The one-dimensional exponential model of H₄

Four electrons on a continuous line repel by w(r) = exp(−r/2), in atomic units. Fixed nuclei of charges 1, 1, 1 and 1 at x = −3, −1, 1 and 3 attract each with v(x) = −exp(−|x + 3|/2) − exp(−|x + 1|/2) − exp(−|x − 1|/2) − exp(−|x − 3|/2). E is the lowest singlet, and E′ the lowest triplet. Nuclear repulsion is not included.

Bounds, including those on v, orbital energies and Onsager's cost, are rounded outwards (lower ones down, upper ones up). Gaps and the percentage recovered come from the printed numbers.

Cutting the line at ±15 with Neumann conditions can only lower E, and v ≥ −0.004 outside. With one, two, three or four electrons out there, their repulsion dropped and the rest bounded as below, the energy is at least −3.505 − 0.004 = −3.509, −2.773 − 2 × 0.004 = −2.781, −1.607 − 3 × 0.004 = −1.619 or −4 × 0.004 = −0.016. So a lower bound for |x| < 15 holds on the whole line, up to −3.509.

At the nuclei, v(1) = −exp(−2) − exp(−1) − 1 − exp(−1) = −1.871 and v(3) = −exp(−3) − exp(−2) − exp(−1) − 1 = −1.553. Inside the cuts, orbitals 1 to 6 have energies of at least −1.607, −1.325, −1.017, −0.713, −0.384, −0.207. Dropping w gives E ≥ −2 × 1.607 − 2 × 1.325 = −5.864.

Onsager: w is positive definite, so the four electrons with countercharges 0.8, 0.8, 0.8 and 0.8 at −3, −1, 1 and 3 have energy ≥ 0, self-terms included. In place of their repulsion, v becomes −0.2 exp(−|x + 3|/2) − 0.2 exp(−|x + 1|/2) − 0.2 exp(−|x − 1|/2) − 0.2 exp(−|x − 3|/2), at a cost of ½(4 + 0.8² + 0.8² + 0.8² + 0.8²)w(0) + 1.92w(2) + 1.28w(4) + 0.64w(6) ≤ 4.192. The new levels inside the cuts give E ≥ −2 × 0.286 − 2 × 0.155 − 4.192 = −5.074, recovering 41% of w's effect (about 1.95).

A preliminary trial state gives E ≤ −3.9. Bazley's inequality w ≥ P[P(w + c)⁻¹P]⁻¹P − c holds for any projection P and shift c > 0. If P keeps the orbital products with energy under the cutoff −3.9 + 6c, all others stay at or above −3.9, and a finite matrix gives the bound. Projected singly, the pairs in the orbitals (1,1,2,2), even or odd under exchange, would trade means for harmonic means:
pair | number | ⟨w⟩ | 1/⟨1/(w + 0.05)⟩ − 0.05
(1,1) even | 1 | 0.539 | 0.414
(1,2) odd | 3 | 0.412 − 0.141 ≈ 0.271 | 0.204
(1,2) even | 1 | 0.412 + 0.141 ≈ 0.553 | 0.432
(2,2) even | 1 | 0.401 | 0.216
First order is about −5.864 + 0.539 + 3 × 0.271 + 0.553 + 0.401 ≈ −3.558. The cutoff −3.6 keeps 108 singlets and gives −3.930. The best trial state's main configurations in the first eight orbitals have these uncertified weights.
orbitals | energy | in that matrix's lowest state | in the best trial state
(1,1,2,2) | −2 × 1.607 − 2 × 1.325 = −5.864 | 0.5677 | 0.5607
(1,1,2,4) | −2 × 1.607 − 1.325 − 0.713 = −5.252 | 0.1809 | 0.1832
(1,2,2,3) | −1.607 − 2 × 1.325 − 1.017 = −5.274 | 0.1610 | 0.1581
(1,1,3,3) | −2 × 1.607 − 2 × 1.017 = −5.248 | 0.0329 | 0.0345
(1,2,3,4) | −1.607 − 1.325 − 1.017 − 0.713 = −4.662 | 0.0118 | 0.0120
(1,1,2,6) | −2 × 1.607 − 1.325 − 0.207 = −4.746 | 0.0121 | 0.0120
(1,2,2,5) | −1.607 − 2 × 1.325 − 0.384 = −4.641 | 0.0082 | 0.0087
all others | – | 0.0254 | 0.0308

Rayleigh–Ritz with walls at ±15 gives upper bounds, and gaps are relative to w's effect, 1.95.
c | cutoff | Neumann states | lower | upper | gap | time
0.05 | −3.6 | 108 | −3.930 | −3.907 | 1.2% | 0.10 s
0.15 | −3 | 271 | −3.920 | −3.908 | 0.62% | 0.23 s
0.3 | −2.1 | 868 | −3.9150 | −3.9103 | 0.24% | 0.84 s
So −3.9150 ≤ E ≤ −3.9103. The trial state has ⟨Σw⟩ ≈ 1.64 and largest natural occupations 1.955, 1.884, 0.118, 0.036, with 1.06, 0.94, 0.94 and 1.06 electrons nearest to x = −3, −1, 1 and 3.

The same method encloses the other state.
state | bound without w (inside the cuts) | main orbitals and weight | lower | upper | minus E
lowest triplet | −5.556 | (1,1,2,3), 62% | −3.7803 | −3.7761 | [0.1300, 0.1389]

Moving the four nuclei gives:
spacings | nuclear repulsion | that plus E | E′ − E
1, 1, 1 | 3w(1) + 2w(2) + w(3) = 2.7785 | [−2.2420, −2.2336] | [0.2211, 0.2424]
1.5, 1.5, 1.5 | 3w(1.5) + 2w(3) + w(4.5) = 1.9688 | [−2.4570, −2.4507] | [0.1844, 0.2000]
2, 2, 2 | 3w(2) + 2w(4) + w(6) = 1.424096 | [−2.4910, −2.4862] | [0.1300, 0.1389]
2.5, 2.5, 2.5 | 3w(2.5) + 2w(5) + w(7.5) = 1.0472 | [−2.4620, −2.4567] | [0.0788, 0.0914]
3.5, 3.5, 3.5 | 3w(3.5) + 2w(7) + w(10.5) = 0.5870 | [−2.3757, −2.3730] | [0.0251, 0.0309]
So along this path the total has a local minimum between (1.5, 1.5, 1.5) and (2.5, 2.5, 2.5).